Bounds on the spin states of a ligand-centred triangle of ions of spin 3/2, 1/2 and 1/2, with an extra electron

The cluster has seven orbitals and 10 electrons, with model parameters in eV:
- ion A: orbitals d₁, d₂ and d₃ at ε = −16; U = 8, J = 1
- ions B and C: orbital d₁ at ε = −4; U = 8
- ligand L: orbitals x and y at ε = −6; U = 4, J = 1.2
Each atom has Σ εᵢnᵢ + U Σ nᵢ↑nᵢ↓, plus Kanamori's (U − 5J/2)nᵢnⱼ − 2J Sᵢ·Sⱼ + J(c†ᵢ↑c†ᵢ↓cⱼ↓cⱼ↑ + h.c.) for each pair of its orbitals. The hopping −t Σσ (c†ᵢσ cⱼσ + h.c.) has t = 0.6 for A(d₁)–L(x); t = −0.3 for B(d₁)–L(x) and C(d₁)–L(x); t = 0.52 for B(d₁)–L(y); t = −0.52 for C(d₁)–L(y).

E(S) is this finite model's lowest energy with total spin S, measured from −49 eV, the rounded minimum without hopping. Which spin is lowest, and how much of the Hilbert space does a proof need?

Bounds are rounded outwards (lower ones down, upper ones up, after a tiny safety margin that can shift even round values). Differences and percentages come from the printed numbers.

Write n(s) for an atom with n electrons and spin s. The atomic multiplets used below are
- A: 3(3/2) at −33; 3(1/2) at −30 and −28; 4(1) at −29; 4(0) at −27; 5(1/2) at −20
- B and C: 0(0) at 0; 1(1/2) at −4; 2(0) at 0
- L: 2(1) at −11.6; 2(0) at −9.2 and −6.8; 3(1/2) at −12; 4(0) at −12

Sort the states of spin S into classes by the multiplet on each atom, merging classes that differ by a symmetry of the bond pattern. If a state's parts have lengths xₖ, then ⟨H⟩ ≥ Σ fₖxₖ² − 2Σ τₖₗxₖxₗ, where fₖ is class k's atomic energy and τₖₗ, for l < k, is the norm of the hopping between two classes. So this comparison matrix's lowest eigenvalue bounds E(S) from below. H also conserves the parity of the electron count in each of {A(d₁), B(d₁), C(d₁), L(x), L(y)}, A(d₂) and A(d₃), so each parity sector can have its own matrix, and E(S) is at least the least of their bounds. Numerically a lowest state lies in (odd, odd, even) for S = 0 and (even, odd, odd) for S = 1 and 2. There the matrix has 20 classes for S = 0, 14 classes for S = 1 and five classes for S = 2, of which the table lists the main ones.

class | A B C L | f | τ to earlier rows, S = 0 | τ to earlier rows, S = 1 | τ to earlier rows, S = 2 | x² at the bound, S = 2 | true weight
1 | 3(3/2) 2(0) 1(1/2) 4(0) | 0 | no such state | – | – | 0.547 | 0.626
2 | 4(1) 1(1/2) 1(1/2) 4(0) | 0 | – | – | – | 0.382 | 0.313
3 | 4(0) 1(1/2) 1(1/2) 4(0) | 2 | – | – | no such state | – | –
4 | 3(1/2) 2(0) 1(1/2) 4(0) | 3 | – | – | no such state | – | –
5 | 3(3/2) 2(0) 2(0) 3(1/2) | 4 | no such state | 0.735 to 1 | 0.735 to 1 | 0.017 | 0.020
6 | 4(1) 2(0) 1(1/2) 3(1/2) | 4 | 0.849 to 2, 0.520 to 4 | 0.600 to 1, 0.849 to 2, 0.600 to 4 | 0.600 to 1, 0.849 to 2 | 0.053 | 0.040
7 | 3(1/2) 2(0) 1(1/2) 4(0) | 5 | 0.520 to 6 | no such state | no such state | – | –
8 | 3(1/2) 2(0) 2(0) 3(1/2) | 7 | 0.735 to 4 | 0.735 to 4 | no such state | – | –
9 | 4(1) 2(0) 0(0) 4(0) | 8 | no such state | 0.849 to 6 | no such state | – | –
10 | 4(1) 2(0) 2(0) 2(1) | 8.4 | 0.849 to 6, 0.520 to 8 | 0.346 to 5, 0.849 to 6, 0.490 to 8 | 0.600 to 5, 0.849 to 6 | 0.001 | 0.0009
11 | 5(1/2) 1(1/2) 1(1/2) 3(1/2) | 9 | 0.600 to 2, 0.600 to 3 | no such state | no such state | – | –
12 | 4(1) 2(0) 2(0) 2(0) | 10.8 | no such state | 0.490 to 5, 0.849 to 6, 0.346 to 8 | no such state | – | –
13 | 4(1) 2(0) 2(0) 2(0) | 13.2 | no such state | 0.490 to 5, 0.849 to 6, 0.346 to 8 | no such state | – | –
14 | 5(1/2) 2(0) 1(1/2) 2(0) | 15.8 | 0.520 to 6, 0.735 to 11 | no such state | no such state | – | –

With their entries unrounded, the whole matrices' lowest eigenvalues are at least −0.225, −0.340 and −0.317. Next, keep all states below a cut in f. Alone they give an upper bound. Keeping their coupling to the rest, whose own block is replaced by floors from its comparison matrix, gives a lower bound. For S = 2 the cuts keep 5, 5, 19, 28 and 34 of 35 states. The last row is a verified diagonalization, and the others took 0.7 s in all.

method | E(0) | E(1) | E(2)
classes by charge alone | ≥ −0.273 | ≥ −0.457 | ≥ −0.335
classes by multiplet | ≥ −0.227 | ≥ −0.367 | ≥ −0.335
classes by multiplet and parity | ≥ −0.225 | ≥ −0.340 | ≥ −0.317
cut at 1 eV | [−0.225, 0.001] | [−0.340, 0.001] | [−0.268, 0.001]
cut at 3 eV | [−0.225, 0.001] | [−0.340, 0.001] | [−0.268, 0.001]
cut at 6 eV | [−0.225, −0.174] | [−0.242, −0.232] | [−0.262, −0.254]
cut at 10 eV | [−0.218, −0.214] | [−0.239, −0.236] | [−0.262, −0.261]
cut at 16 eV | [−0.217, −0.216] | [−0.239, −0.238] | [−0.262, −0.261]
all states | [−0.2167, −0.2166] | [−0.2382, −0.2381] | [−0.2613, −0.2612]

For S = 2 the multiplet bound in the sector shown misses the last row's upper end by 0.0558 eV, or 21% of |E(2)|, which measures the gain from hopping. Making the true state's couplings between classes all negative changes nothing, so the slack comes from its parts not attaining the norms and floors. The ground state is a quintet, and the triplet is 23.0 to 23.2 meV higher. Given its upper bound, the rows down to the cut at 6 eV already exclude the other spins shown. Comparing the bounds by multiplet and parity with each other would wrongly favour S = 1. Successive intervals from S = 0 are in the ratio 1 : 1.07, where a Heisenberg coupling gives 1 : 2 and pure double exchange gives equal ones.

With every hopping scaled, the bound by multiplet and parity and a numerical eigenvector give these brackets.

factor | E(0) | E(1) | E(2) | width/|E(2)|
0.25 | [−0.01378, −0.01374] | [−0.0208, −0.0153] | [−0.0207, −0.0168] | 23%
0.5 | [−0.05533, −0.05481] | [−0.084, −0.060] | [−0.082, −0.066] | 24%
1.5 | [−0.517, −0.479] | [−0.776, −0.517] | [−0.678, −0.566] | 20%
2 | [−0.943, −0.835] | [−1.389, −0.881] | [−1.134, −0.960] | 18%